A ±J spin glass on the kagome lattice, repeating every 27 sites

The infinite kagome lattice consists of the integer points (x, y) with x and y not both even, with metric R² = x² + xy + y². Spins σ = ±1 have H = −Σ J σσ′, with bonds on the pairs at R² = 1. The couplings have periods (6,0) and (0,6). A cell's sites are a (1,0), b (3,0), c (5,0), d (0,1), e (1,1), f (2,1), g (3,1), h (4,1), i (5,1), j (1,2), k (3,2), l (5,2), m (0,3), n (1,3), o (2,3), p (3,3), q (4,3), r (5,3), s (1,4), t (3,4), u (5,4), v (0,5), w (1,5), x (2,5), y (3,5), z (4,5), A (5,5). Two letters name a bond, which may cross into the next cell. Unless listed, J = 1.

Sample 1: J = −1 on ax, bz, ci, cv, de, ef, hi, hk, il, jm, mn, mr, no, sw, vw, xy, yz.
Sample 2: J = −1 on ad, ax, by, cA, ej, fg, gk, hi, mu, pt, qt, ru, tx, vw.
Sample 3: J = −1 on ax, bg, dl, fj, gk, ns, op, pt, sv, sw, uA, yz, zA.
Sample 4: J = −1 on ae, aw, ax, bf, ch, ci, de, di, ef, ej, fj, gh, hk, il, jn, kp, lq, mu, qr, sw, tx, uz, vA.

Bound each sample's ground-state energy per cell, E₀, over all configurations of the infinite lattice.

Per cell, E = −S + 2W, where S is the sum of the strengths |J|, and W is that sum over the broken (positive) terms. A loop with a negative product of J is frustrated: it must break a bond. If such loops are weighted so that those through each term add to at most its strength, their total weight is at most W. Those tried here repeat no letter, and loops must close in the infinite lattice.

Sample 1 has S = 54. Its shortest candidates have 3 terms (ade, awx, cvA, dil, efj, ghk, mru, nos, txy), and the best weights give W ≥ 9.
The certificate puts weight 1 on ade, awx, cvA, dil, efj, ghk, mru, nos, txy. So E₀ ≥ −54 + 2·9 = −36.
Setting σ = +1 only on c, h, m, u, w, x, z, A breaks aw, de, ef, gh, il, no, ru, tx, vA, so W = 9 and E₀ = −36.

Sample 2 has S = 54. Its shortest candidates have 3 terms (ade, awx, bfg, byz, chi, cvA, efj, ghk, svw, txy), and the best weights give W ≥ 10.
The certificate puts weight 1 on ade, awx, bfg, byz, chi, cvA, efj, ghk, svw, txy. So E₀ ≥ −54 + 2·10 = −34.
Setting σ = +1 only on a, t, u, v, y, z, A breaks ae, aw, bz, cv, ej, fg, gk, hi, sv, xy, so W = 10 and E₀ = −34. A ground state can break terms with spare strength only at zero density, and here these are di, dl, il, jm, jn, ko, kp, lq, lr, mn, mr, mu, no, ns, op, os, pq, pt, qr, qt, ru, uz, uA, zA.

Sample 3 has S = 54. Its shortest candidates have 3 terms (awx, bfg, byz, dil, efj, ghk, kop, nos, pqt), and the best weights give W ≥ 9.
The certificate puts weight 1 on awx, bfg, byz, dil, efj, ghk, kop, nos, pqt. So E₀ ≥ −54 + 2·9 = −36.
Setting σ = +1 only on b, j, k, l, m, n, o, p, q, r, s, u, z breaks ax, bf, by, ej, hk, il, ns, op, qt, so W = 9 and E₀ = −36.

Sample 4 has S = 54. Its shortest candidates have 3 terms (bfg, cvA, efj, jmn, kop, mru, svw, txy, uzA), and the best weights give W ≥ 9.
The certificate puts weight 1 on bfg, cvA, efj, jmn, kop, mru, svw, txy, uzA. So E₀ ≥ −54 + 2·9 = −36.
Setting σ = +1 only on a, c, d, f, g, j, k, l, r, u, A breaks bg, cv, fj, jm, ko, mr, sw, tx, zA, so W = 9 and E₀ = −36.

All this took 0.4 s, with the cell's loops already listed.